Bounds on the magnetization curve of the mixed-spin (1/2, 1) Heisenberg antiferromagnet on a bond-depleted face-centred cubic lattice, J = (1, 1, 1)

Spins 1/2 (A sites) and 1 (B sites) sit on an infinite face-centred cubic lattice with 2/9 of its bonds removed. Its 3D cell has three sites (A, B1, B2), and B1(−1,0,0) is B1 shifted by (−1,0,0) cells. Each cell's 14 bonds form three symmetry classes:
class 1, J₁ = 1: A–B1, A–B1(−1,0,0), A–B1(0,−1,0), A–B1(−1,−1,0), A–B2, A–B2(−1,0,0), A–B2(0,−1,0), A–B2(−1,−1,0) (making sheets)
class 2, J₂ = 1: B1–B2(0,0,1), B1–B2(1,0,1), B1–B2(0,1,1), B1–B2(1,1,1) (making sheets)
class 3, J₃ = 1: A–A(1,0,0), A–A(0,1,0) (making sheets)
H = Σ J Sᵢ·Sⱼ − h Σ Sᶻᵢ counts each bond once, with ħ = 1. Bound the ground-state energy per site e at every h ≥ 0, and the field h* at which all spins become polarized.

Decimal bounds and ranges are rounded outwards (lower ends down, upper ends up). Gaps come from the rounded bounds.

Let c₁, c₂, c₃ be the mean of ⟨S·S⟩ over each class, and m that of ⟨Sᶻ⟩, which by site letter is m = (1/3)m(A) + (2/3)m(B). Then e = (8/3)c₁ + (4/3)c₂ + (2/3)c₃ − hm. A piece with total spin T has Tᶻ ≤ T, so any rising line under its levels, plotted against T, is an operator inequality in Tᶻ. Averaged over the piece's symmetry copies, it holds for these means in any state. S₁, S₂, … are a piece's spins as listed, and a sum of spins shares its letter with its quantum number.

The bond A–B1 has levels −1, 1/2 at T = 1/2, 3/2, so c₁ ≥ max[−1, (3/2)m(A) + (3/2)m(B) − 7/4].
The bond B1–B2(0,0,1) has levels −2, −1, 1 at T = 0, 1, 2, so c₂ ≥ max[−2, 2m(B) − 2, 4m(B) − 3].
The bond A–A(1,0,0) has levels −3/4, 1/4 at T = 0, 1, so c₃ ≥ max[−3/4, 2m(A) − 3/4].
(a) On the braced square {A, B1, A(1,0,0), A(0,1,0)}, K = S₃+S₄ and T = S₁+S₂+K give S₁·S₂ + S₁·K + S₂·K = (1/2)T(T+1) − (1/2)K(K+1) − 11/8. Its lowest level for each T is −2, −1/2, 2 at T = 1/2, 3/2, 5/2, and Tᶻ averages to 3m(A) + m(B). So
  3c₁ + 2c₃ ≥ max[−2, (9/2)m(A) + (3/2)m(B) − 11/4, (15/2)m(A) + (5/2)m(B) − 17/4].
(b) On the complete bipartite graph of 2 + 3 sites {B1, B1(1,0,0), A(1,0,0), A(1,1,0), B2(1,0,1)}, K = S₁+S₂, L = S₃+S₄+S₅ and T = K+L give K·L = (1/2)T(T+1) − (1/2)L(L+1) − (1/2)K(K+1). Its lowest level for each T is −6, −5, −3, 0, 4 at T = 0, 1, 2, 3, 4, and Tᶻ averages to 2m(A) + 3m(B). So
  4c₁ + 2c₂ ≥ max[−6, 2m(A) + 3m(B) − 6, 4m(A) + 6m(B) − 7, 6m(A) + 9m(B) − 9, 8m(A) + 12m(B) − 12].
(c) On the eight-arm star {B1, A, A(1,0,0), A(0,1,0), A(1,1,0), B2(0,0,1), B2(1,0,1), B2(0,1,1), B2(1,1,1)}, K = S₂+…+S₉ and T = S₁+K give S₁·K = (1/2)T(T+1) − (1/2)K(K+1) − 1. Its lowest level for each T is −2, −3, −4, −5, −6, −7, −1, 6 at T = 0, 1, 2, 3, 4, 5, 6, 7, and Tᶻ averages to 4m(A) + 5m(B). So
  4c₁ + 4c₂ ≥ max[−7, 24m(A) + 30m(B) − 37, 28m(A) + 35m(B) − 43].
(d) On the 5-site piece {A, A(1,0,0), B1, B2, B1(0,−1,0)}, K = S₁+S₂, L = S₃+S₄+S₅ and T = K+L give K·L + 4S₁·S₂ = (1/2)T(T+1) − (1/2)L(L+1) + (3/2)K(K+1) − 3. Its lowest level for each T is −3, −3, −3, −3, 4 at T = 0, 1, 2, 3, 4, and Tᶻ averages to 2m(A) + 3m(B). So
  6c₁ + 4c₃ ≥ max[−3, 14m(A) + 21m(B) − 24].

Minimizing e under these, with c₁ ≤ 1/2, c₂ ≤ 1, c₃ ≤ 1/4, |m(A)| ≤ 1/2 and |m(B)| ≤ 1, gives a broken line:
h | optimal c₁, c₂, c₃ | optimal m(A), m(B) | e ≥
0 to 4 | −2/3, −13/12, 1/4 | −7/48, 11/24 | −55/18 − (37/144)h
4 to 53/10 | −5/12, −4/3, −1/8 | 1/6, 1/3 | −107/36 − (5/18)h
53/10 to 71/10 | −7/18, −1, −1/6 | 1/9, 1/2 | −67/27 − (10/27)h
71/10 to 177/20 | −41/84, −11/21, −1/56 | 1/14, 13/21 | −169/84 − (55/126)h
177/20 to 12 | −8/15, 1/5, 1/20 | 1/90, 4/5 | −101/90 − (29/54)h
12 to 63/5 | −1/5, 1/5, 1/20 | 7/30, 4/5 | −7/30 − (11/18)h
63/5 to 133/9 | −1/49, 45/49, −43/196 | 17/98, 48/49 | 43/42 − (209/294)h
above 133/9 | 1/2, 1, 1/4 | 1/2, 1 | 17/6 − (5/6)h
As e is concave in h, and its slope is at least −5/6, only the corners need proof, each by a positive combination of the inequalities. For example:
  h = 0: e = (2/9)(−c₃) + (4/3)(c₁ + c₂) + (4/9)(3c₁ + 2c₃) ≥ −1/18 − 7/3 − 2/3 = −55/18
  h = 177/20: e = (1/2)(c₂ − 4m(B)) + (1/20)(6c₁ + 4c₃ − 9m(A) − 3m(B)) + (5/12)(4c₁ + 2c₂ − 6m(A) − 9m(B)) + (7/30)(3c₁ + 2c₃) ≥ −3/2 − 11/40 − 15/4 − 7/20 = −47/8
  h = 133/9: e = (5/6)(2c₁ − 3m(A) − 3m(B)) + (4/3)(c₂ − 4m(B)) + (5/54)(6c₁ + 4c₃ − 15m(A) − 5m(B)) + (2/27)(6c₁ + 4c₃ − 14m(A) − 21m(B)) ≥ −35/12 − 4 − 85/108 − 16/9 = −256/27

Trial states give upper bounds. In the cone state the spins have azimuth 0° at A, 180° at B1, 180° at B2, advancing by 0°, 0° and 180° per cell along the axes, and one polar angle θ. So e ≤ −(5/2) sin²θ + (17/6) cos²θ − (5/6)h cos θ, which is least at cos θ = (5/64)h, up to 1.
State 1 has all spins up: c₁ = 1/2, c₂ = 1, c₃ = 1/4 and m = 5/6, so e ≤ 17/6 − (5/6)h.

The pieces are added one at a time below. Gaps are relative to 2.500, the size of the trial energy at h = 0. The last column is what the inequalities allow once e is at most the trial energy, before that is rounded.
h | e ≥ from bonds | with (a) | with (b) | with (c) | with (d) | e ≤ | gap | m over its saturated value
0 | −5.834 | −4.723 | −4.167 | −3.278 | −3.056 | −2.500 (cone) | 22% | ≤ 0.45
2.5 | −5.834 | −4.862 | −4.167 | −3.875 | −3.698 | −2.703 (cone) | 40% | ≤ 0.60
5 | −6.167 | −5.056 | −4.536 | −4.520 | −4.362 | −3.313 (cone) | 42% | 0.06 to 0.73
7.5 | −7.000 | −5.889 | −5.381 | −5.381 | −5.286 | −4.331 (cone) | 38% | 0.20 to 0.85
10 | −7.834 | −6.760 | −6.567 | −6.567 | −6.493 | −5.755 (cone) | 30% | 0.33 to 0.94
12.5 | −8.667 | −7.880 | −7.873 | −7.873 | −7.873 | −7.586 (cone) | 11% | 0.56 to 1.00

Above h = 133/9 the lower bound equals the polarized state's energy, so h* ≤ 133/9. The cone is lower than that state up to h = 64/5. Small tilts εu, with u = 3, −2, −2 on A, B1, B2 and reversed with each step along the third axis, do better. As Σ(uᵢ − uⱼ)² is 200, 64 and 0 by class, they change a cell's energy by ε²/2 times hΣSᵢuᵢ² − ΣJSᵢSⱼ(uᵢ − uⱼ)² = (25/2)h − 164, which is negative for h < 328/25. So 13.120 ≤ h* ≤ 14.778.